Young-diagram inequalities for an SU(3) strip with three sites and three triangles per cell

For each n ∈ ℤ, the sites aₙ, bₙ and cₙ have three states (colours), P swaps two sites, and

H = Σₙ [P(aₙ, bₙ) + P(aₙ, cₙ) + P(cₙ, aₙ₊₁) + P(aₙ, aₙ₊₁) + 2 [P(bₙ, cₙ) + P(cₙ, bₙ₊₁)]].

Bound the ground-state energy per cell, e, in exact rationals.

Bounds and percentage ranges are rounded outwards (lower ends down, upper ends up), but values after ≈ are rounded to the nearest. The gap and percentages come from the printed bounds.

Averaged over n, let x = ⟨P(aₙ, bₙ)⟩, y = ⟨P(aₙ, cₙ) + P(cₙ, aₙ₊₁)⟩/2, z = ⟨P(aₙ, aₙ₊₁)⟩ and u = ⟨P(bₙ, cₙ) + P(cₙ, bₙ₊₁)⟩/2, so that e = x + 2y + z + 4u. A block here is two groups of sites, with one coupling inside each and one between them. The sum P(A) of all swaps in a group equals Σ(column − row) over the boxes of its Young diagram, which has at most three rows and is written by row lengths. The swaps across are P(A; B) = P(A ∪ B) − P(A) − P(B), and α⊗β → γ gives the diagrams of A, B and A ∪ B. A block's lowest level, averaged over its images under the lattice's symmetries, is a linear inequality on the means, and a linear program combines these.

Single bonds give x ≥ −1, y ≥ −1, z ≥ −1 and u ≥ −1, so e ≥ −1 − 2 − 1 − 4 = −8. Such blocks of three gain nothing in x, y, z and u alone.

Blocks of four sites:
- P(a₁, c₁; b₁, a₂) is least for [11]⊗[2] → [211], at −2 + 1 − 1 = −2, tied with [2]⊗[11] → [211] and [2]⊗[2] → [22], so x + y + z + u ≥ −2 (the last optimum had −4).
- P(c₁, c₂; a₂, b₂) is least for [11]⊗[2] → [211], at −2 + 1 − 1 = −2, tied with [2]⊗[11] → [211] and [2]⊗[2] → [22], so y + u ≥ −1 (was −2).
Then e = (x + y + z + u) + (y + u) + 2u ≥ −2 − 1 − 2 = −5. An optimal point is x = 0, y = 0, z = −1, u = −1. Such blocks of five or six gain nothing in x, y, z and u alone.

Bring in the uncoupled p = ⟨P(cₙ, cₙ₊₁)⟩, which must cancel in the end:
- P(a₁, c₁, b₂, c₂, a₃; a₂) is least for [32]⊗[1] → [321], at 0 − 2 = −2, tied with [41]⊗[1] → [411], so x + 2y + 2z ≥ −2.
- P(c₁, a₂, b₂, c₂) is least in [211], at −1 − 2 + 1 = −2, so x + 2y + 2u + p ≥ −2.
- P(c₁, b₂, b₃, c₃; c₂) is least for [22]⊗[1] → [221], at −2 − 0 = −2, tied with [31]⊗[1] → [311], so u + p ≥ −1.
- 2P(c₁, c₂; b₂) − P(c₁, c₂) is least for [11]⊗[1] → [111], at 2(−3 + 1) − (−1) = −3, tied with [2]⊗[1] → [21], so 4u − p ≥ −3.
Then e = (1/2)(x + 2y + 2z) + (1/2)(x + 2y + 2u + p) + (1/5)(u + p) + (7/10)(4u − p) ≥ −1 − 1 − 1/5 − 21/10 = −43/10 = −4.3. An optimal point is x = −1/5, y = 0, z = −9/10, u = −4/5, p = −1/5.

Bring in the uncoupled q = ⟨P(aₙ, bₙ₊₁) + P(bₙ, aₙ₊₁)⟩/2, r = ⟨P(aₙ, cₙ₊₁) + P(cₙ, aₙ₊₂)⟩/2 and t = ⟨P(aₙ, aₙ₊₂)⟩, which must cancel in the end:
- 3P(a₂, b₂, c₂; c₁, a₃) + 5P(a₂, b₂, c₂) is least for [111]⊗[11] → [221], at 3(−2 + 3 + 1) + 5×(−3) = −9, tied with [111]⊗[2] → [311] and [21]⊗[2] → [221], so 5x + 11y + 3z + 8u + 3p + 3q ≥ −9.
- 4P(a₁, c₁, b₂, c₂, a₃; a₂) + P(a₁, c₁, b₂, c₂, a₃) is least for [221]⊗[1] → [222], at 4(−3 + 2) + (−2) = −6, tied with [32]⊗[1] → [321], so 4x + 10y + 8z + 2u + p + 2q + 2r + t ≥ −6.
- 2P(c₁, a₂, b₂, c₂; a₁, a₃) + 5P(c₁, a₂, b₂, c₂) − P(a₁, a₃) is least for [211]⊗[11] → [222], at 2(−3 + 2 + 1) + 5×(−2) − (−1) = −9, tied with [211]⊗[2] → [321] and [22]⊗[2] → [222], so 5x + 14y + 4z + 10u + 5p + 4q + 4r − t ≥ −9.
- 3P(a₁, b₂, a₃; a₂) − P(a₁, b₂, a₃) is least for [21]⊗[1] → [211], at 3(−2 − 0) − 0 = −6, tied with [3]⊗[1] → [31], so 3x + 6z − 2q − t ≥ −6.
- 2P(a₁, a₃; a₂) − P(a₁, a₃) is least for [11]⊗[1] → [111], at 2(−3 + 1) − (−1) = −3, tied with [2]⊗[1] → [21], so 4z − t ≥ −3.
- −2P(c₁, b₂; a₃) + P(c₁, b₂) is least for [11]⊗[1] → [21], at −2(0 + 1) + (−1) = −3, tied with [2]⊗[1] → [3], so u − 2q − 2r ≥ −3.
Then e = (1/48)(5x + 11y + 3z + 8u + 3p + 3q) + (7/96)(4x + 10y + 8z + 2u + p + 2q + 2r + t) + (1/192)(5x + 14y + 4z + 10u + 5p + 4q + 4r − t) + (31/64)(x + 2y + 2u + p) + (1/32)(3x + 6z − 2q − t) + (7/192)(4z − t) + (31/48)(4u − p) + (1/12)(u − 2q − 2r) ≥ −3/16 − 7/16 − 3/64 − 31/32 − 3/16 − 7/64 − 31/16 − 1/4 = −33/8 = −4.125. An optimal point is x = −1/4, y = −1/8, z = −5/8, u = −3/4, p = 0, q = 1/2, r = 5/8, t = 1/2.

All two-group blocks of up to six among seven consecutive sites (ordered a₁, b₁, c₁, a₂, …), with 13 unknowns, give e ≥ −4.1016 from 9 inequalities, a separate certificate that is not printed. The uncoupled p, q, r and t were picked with hindsight, by trying subsets of the means in this program's certificate.

From above, take products of antisymmetrized blocks. A swap is −1 inside one, and between blocks its mean is the chance of equal colours. Periods of 1, 2, 3 and 4 cells were searched.
- Single sites, repeated every two cells: give colour 1 to a₁, b₂, colour 2 to b₁, a₂ and colour 3 to c₁, c₂. Then x = 0, y = 0, z = 0 and u = 0, so e ≤ 0.
- Pairs, repeated every four cells: antisymmetrize a₁a₂ in colours {1, 2}, b₁c₁ in colours {1, 3}, b₂c₂ in colours {2, 3}, a₃a₄ in colours {1, 3}, b₃c₃ in colours {1, 2} and b₄c₄ in colours {2, 3}. Then x = 1/4, y = 1/4, z = (−2×1 + 2×1/4)/4 = −3/8 and u = (−4×1 + 4×1/4)/8 = −3/8, so e ≤ −9/8 = −1.125.
- Up to three sites, repeated every cell: antisymmetrize a₁b₁c₁ in a singlet. Then x = −1, y = (1/3 − 1)/2 = −1/3, z = 1/3 and u = (−1 + 1/3)/2 = −1/3, so e ≤ −8/3 ≈ −2.6667.

Numerically, weighted clusters of 9 sites certify e ≥ −3.490 (1 s for the best cluster tried), and a matrix-product state of bond dimension 32 certifies e ≤ −3.299 (2 s). The gap between the rational bounds −4.1016 (from all two-group blocks) and −8/3 is 1.435, about 24% of the best upper bound's depth below the infinite-temperature energy of 8/3. By the numerical bounds, the rational lower bound's own error is 42 to 56% of that gap.

The matrix-product state has x = −0.732, y = −0.199, z = −0.094, u = −0.519, p = 0.547, q = 0.630, r = 0.204 and t = 0.391 (uncertified). Its excess over −33/8 is the sum of each inequality's slack times its multiplier:

inequality | slack | multiplier | product
5x + 11y + 3z + 8u + 3p + 3q ≥ −9 | 2.248 | 1/48 | 0.047
4x + 10y + 8z + 2u + p + 2q + 2r + t ≥ −6 | 1.898 | 7/96 | 0.138
5x + 14y + 4z + 10u + 5p + 4q + 4r − t ≥ −9 | 2.668 | 1/192 | 0.014
x + 2y + 2u + p ≥ −2 | 0.379 | 31/64 | 0.184
3x + 6z − 2q − t ≥ −6 | 1.589 | 1/32 | 0.050
4z − t ≥ −3 | 2.233 | 7/192 | 0.081
4u − p ≥ −3 | 0.377 | 31/48 | 0.243
u − 2q − 2r ≥ −3 | 0.813 | 1/12 | 0.068

These products, from the rounded means, add up to 0.825.

With coupling J on the u bonds, e = x + 2y + z + 2Ju. Keep to coupled pairs. Other blocks then matter too:
- P(c₁, b₂, c₂; a₂) is least for [21]⊗[1] → [211], at −2 − 0 = −2, so x + 2y ≥ −2.

J | optimal x, y, z, u | e ≥
0 to 1 | −1, −1/2, 0, −1/2 | −2 − J
1 to 4 | 0, 0, −1, −1 | −1 − 2J